Ranking 4 shapes of H₇⁶⁺

Shape I: Sites 1–7 are fixed in the xy plane at (0,0), (1,1), (1,3), (2,2), (3,1), (3,3) and (4,4), with x in units of 0.9 and y in units of 0.9√3.
Shape II: Sites 1–7 are fixed in the xy plane at (0,2), (2,2), (3,1), (3,3), (4,0), (4,2) and (4,4), with x in units of 0.9 and y in units of 0.9√3.
Shape III: Sites 1–7 are fixed in the xy plane at (0,0), (2,0), (2,2), (3,1), (4,0), (5,1) and (7,1), with x in units of 0.9 and y in units of 0.9√3.
Shape IV: Sites 1–7 are fixed in the xy plane at (0,1), (1,0), (1,2), (3,0), (3,2), (4,1) and (6,1), with x in units of 0.9 and y in units of 0.9√3.
Each site holds a proton. An electron in ℝ³ has H = −½Δ − Σ Zᵢ/rᵢ in atomic units, Zᵢ being the 7 charges and rᵢ its distances to them. How do I, II, III and IV rank by the ground energy E, and by E + U with the nuclear repulsion U?

Bounds are rounded outwards (lower ones down, upper ones up). Differences and the percentage come from the printed bounds.

First, each one's point group, its repulsion, and the upper bound from an atomic orbital exp(−Zᵢrᵢ) on the best site:
I (C₂h): U = 8/1.8 + 4/√9.72 + 4/3.6 + 2/√22.68 + 2/5.4 + 1/7.2 is in [7.767775, 7.767776]. Site 4 feels the potential 4/1.8 + 2/3.6 ≈ 2.78, and gives E ≤ −3.10.
II (C₂v): U = 8/1.8 + 5/√9.72 + 3/3.6 + 4/√22.68 + 1/√38.88 is in [7.881824, 7.881825]. Site 2 feels the potential 4/1.8 + 2/3.6 ≈ 2.78, and gives E ≤ −3.10.
III (Cs): U = 8/1.8 + 5/√9.72 + 4/3.6 + 3/√22.68 + 1/√42.12 is in [7.943330, 7.943331]. Site 4 feels the potential 4/1.8 + 1/3.12 + 1/3.6 ≈ 2.82, and gives E ≤ −3.14.
IV (C₂v): U = 7/1.8 + 8/√9.72 + 3/3.6 + 2/√22.68 + 1/5.4 is in [7.893369, 7.893370]. Site 6 feels the potential 3/1.8 + 2/3.12 + 1/3.6 ≈ 2.59, and gives E ≤ −2.95.

By Lieb's monotonicity theorem, E can't fall if none of the 21 distances shrinks. No matching of equal nuclei does that for any two of I, II, III and IV.

Write E = −k²/2. Relative to −½Δ + k²/2, each k/rᵢ has the eigenvalue 1/n on the nth shell of Sturmians (hydrogen orbitals with exponent k) about its site. Raising these to 1/(N+1) past shell N can only strengthen the attraction, and dropping them only weaken it, so finite matrices enclose E (Birman–Schwinger). The table has these enclosures, and how many of the 6 pairs they order.
N | I | II | III | IV | by E | by E+U | time
2 | [−4.71, −1.92] | [−4.72, −1.99] | [−4.72, −2.00] | [−4.66, −1.84] | 0 | 0 | 60 ms
4 | [−3.48, −2.81] | [−3.55, −2.91] | [−3.55, −2.94] | [−3.34, −2.82] | 0 | 0 | 70 ms
6 | [−3.34, −3.16] | [−3.43, −3.29] | [−3.44, −3.31] | [−3.234, −3.149] | 2 | 3 | 0.2 s
9 | [−3.308, −3.281] | [−3.403, −3.382] | [−3.414, −3.394] | [−3.216, −3.197] | 5 | 5 | 1.2 s

N = 9 leaves open II/III in E, and I/II in E + U. The ground state is invariant under its point group, and the same shells give a floor ρ under the second invariant level. So an invariant Gaussian trial function with variance σ² has Temple's E ≥ ⟨H⟩ − σ²/(ρ − ⟨H⟩).
I: 296 functions (12 s) give E ≤ ⟨H⟩ ≤ −3.2994723 and σ² ≤ 6.52×10⁻⁵; with ρ = −2.47, E(I) ≥ −3.2994723 − 6.52×10⁻⁵/0.8294723 ≥ −3.299551.
II: 344 functions (16 s) give E ≤ ⟨H⟩ ≤ −3.3957831 and σ² ≤ 6.94×10⁻⁵; with ρ = −2.7, E(II) ≥ −3.3957831 − 6.94×10⁻⁵/0.6957831 ≥ −3.395883.
III: 574 functions (24 s) give E ≤ ⟨H⟩ ≤ −3.407155 and σ² ≤ 6.85×10⁻⁵; with ρ = −2.85, E(III) ≥ −3.407155 − 6.85×10⁻⁵/0.557155 ≥ −3.40728.

With the best bounds above, the differences in E are II − III in [0.01127, 0.01150], I − II in [0.09623, 0.09642] and IV − I in [0.083, 0.103]. So III < II < I < IV. The widest enclosure is 9.9% of the least difference between III and IV, 0.191155. Despite a smaller U, I binds the electron better than IV and II binds the electron better than IV. The differences in E + U are II − I in [0.01763, 0.01782], III − II in [0.05000, 0.05024] and IV − III in [0.141, 0.161]. So I < II < III < IV. III beats IV although its nuclei repel more.